Temple's bound for Li₂H₃⁸⁺ as a piece of the face-centred cubic lattice

Nuclei 1–5, of charges 1, 3, 3, 1, 1, are fixed at (0,0,0), (0,1,1), (1,0,1), (1,2,1) and (2,1,1), in units of 1/√2. An electron in ℝ³, at distances r₁, …, r₅ from them, has H = −½Δ − 1/r₁ − 3/r₂ − 3/r₃ − 1/r₄ − 1/r₅ in atomic units. We enclose its ground energy E from a trial function's mean ⟨H⟩ and variance σ².

Bounds are rounded outwards (lower ones down, upper ones up), and gaps come from the printed numbers. Each basis's ⟨H⟩ and Eckart's numerator are rounded up, and ρ and Eckart's denominator down.

The point group Cs makes the sites within {2,3} and {4,5} equivalent. The distances, which the sums use unrounded, are
site | to 1 | to 2 | to 3 | to 4 | to 5 | others' charge/distance, summed | ⟨H⟩ in its 1s orbital
1 | 0 | 1 | 1 | 1.73 | 1.73 | 7.15 | −5.93
2 | 1 | 0 | 1 | 1 | 1.41 | 5.71 | −10.2
4 | 1.73 | 1 | 1.41 | 0 | 1 | 6.70 | −5.76

The ground state has no node, so the group leaves it unchanged, and all trial functions below are invariant too. If ρ is at most the next level of that symmetry, then ⟨(H−E)(H−ρ)⟩ ≥ 0, so E ≥ ⟨H⟩ − σ²/(ρ − ⟨H⟩) once ⟨H⟩ < ρ. Birman–Schwinger with N Sturmian shells on each of the 5 sites and a bounded tail certifies these floors under the first three such levels:
N | lowest | second | third | time
2 | −13.1 | −7.82 | −7.61 | 40 ms
4 | −11.4 | −6.74 | −6.23 | 40 ms
6 | −11.2 | −6.69 | −6.14 | 0.1 s
8 | −11.1 | −6.68 | −6.12 | 0.3 s
11 | −11.06 | −6.670 | −6.108 | 2.9 s
So take ρ = −6.67.

As a first trial function u, add up
e^(−4r₁²);
e^(−0.8rᵢ²) + 10e^(−4rᵢ²) + 7e^(−25rᵢ²) for i = 2,3;
e^(−4rᵢ²) for i = 4,5.
With T = −½Δ and V = T − H, normalized u has ⟨T⟩ = 4.31, ⟨V⟩ = 15.08, ‖Tu‖² = 70.1, 2⟨Tu,Vu⟩ = 232.2 and ⟨V²⟩ = 299.6. So ⟨H⟩ is in [−10.77, −10.76] and σ² = ‖Hu‖² − ⟨H⟩² ≈ 70.1 − 232.2 + 299.6 − 115.9, from unrounded integrals, is at most 21.8, which gives E ≥ −10.77 − 21.8/4.09 ≥ −16.2.

Now give each site Gaussians with exponents 0.2×2.5ʲ, j = 0–31 for s, 1–10 for p, 1–6 for d and 2–4 for f, and keep their combinations of that symmetry; the interval integrals take 14 s. Temple uses the Ritz vector, and Lehmann's bound is Temple's maximized over the basis, which grows in j or in angular momentum, whichever gives the smaller σ². The split is the percentage of σ² within 0.04 of a site, from 0.04 to 0.4, and beyond 0.4 (uncertified).
basis | size | ⟨H⟩ | σ² ≤ | split | Temple | Lehmann | its gap/(−E)
s, j≤3 | 12 | −10.45 | 22.5 | 36/52/12 | −16.5 | −14.2 | 34%
s, j≤6 | 21 | −10.86 | 16.5 | 80/15/5 | −14.8 | −13.3 | 22%
s, j≤10 | 33 | −10.875 | 4.47 | 68/11/21 | −11.94 | −11.78 | 8.2%
s, j≤15 | 48 | −10.875 | 1.74 | 19/28/53 | −11.29 | −11.25 | 3.4%
sp, j≤15 | 128 | −11.0276 | 0.397 | 76/7/17 | −11.119 | −11.114 | 0.78%
sp, j≤20 | 143 | −11.0276 | 0.133 | 27/21/52 | −11.059 | −11.055 | 0.25%
spd, j≤20 | 221 | −11.03200 | 0.0370 | 83/6/11 | −11.0405 | −11.0400 | 0.073%
spd, j≤25 | 236 | −11.03200 | 0.00935 | 34/22/44 | −11.0342 | −11.0340 | 0.018%
spdf, j≤25 | 290 | −11.032127 | 0.00416 | 76/10/14 | −11.03309 | −11.03300 | 0.0079%
spdf, j≤31 | 308 | −11.032127 | 0.00125 | 20/35/45 | −11.03242 | −11.03234 | 0.0019%
In the last row Temple's bound is 0.00125/4.36 ≈ 0.00029 under ⟨H⟩, and beats the Sturmian floor −11.06.

Raising the top exponent from 1.8×10⁷ to 1.8×10⁹ divides σ² by 4.0 and lifts Temple's bound by 0.0063, while the unrounded ⟨H⟩ moves by less than 10⁻⁹. A missing cusp costs variance in proportion to (charge × ψ)² at the site. The best ψ has |ψ| = 0.26 at {1}, |ψ| = 2.0 at {2,3} and |ψ| = 0.16 at {4,5}, which, counting every site, predicts shares of <1%, 100% and <1%; within 0.04 of the sites, the row spd, j≤20 has <1%, 100% and <1%. In the row s, j≤3, Lehmann's vector cuts Temple's error, measured from −11.032127, 1.7-fold although only 71% of it is the wanted state; 5% is the last row's second Ritz state, at −6.67.

Leaving out some of the 308 functions moves the two unrounded bounds as follows:
left out | ⟨H⟩ rises by | Lehmann falls by
j>10 | 5.7×10⁻⁵ | 0.32
exponents up to 0.5 | 1.6×10⁻⁵ | 3.4×10⁻⁵
p | 0.015 | 0.054
d | 0.0030 | 0.012
f | 0.00012 | 0.00091
those on {1} | 0.0013 | 0.0012
those on {2,3} | 0.70 | 1.7
those on {4,5} | 0.0013 | 0.00092

With ρ = −7.82 from N = 2, Temple's last gap would be 0.00039 in place of 0.00029. Ignoring symmetry, ρ couldn't exceed the first excited level, about −8.96 (uncertified), which would widen the gap at least 2.1-fold. Lehmann's method with two levels under ρ = −6.11 gives E ≥ −11.03232. Its floor for the second level of this symmetry, with the second Ritz value, puts that level in [−6.6677, −6.6663], which is [4.3644, 4.3661] above E. By Eckart's inequality, at most (⟨H⟩ − E)/(ρ − E) ≤ 0.00020/4.36 ≤ 4.6×10⁻⁵ of the last Ritz vector's squared norm lies outside the true state. Altogether −11.03232 ≤ E ≤ −11.032127.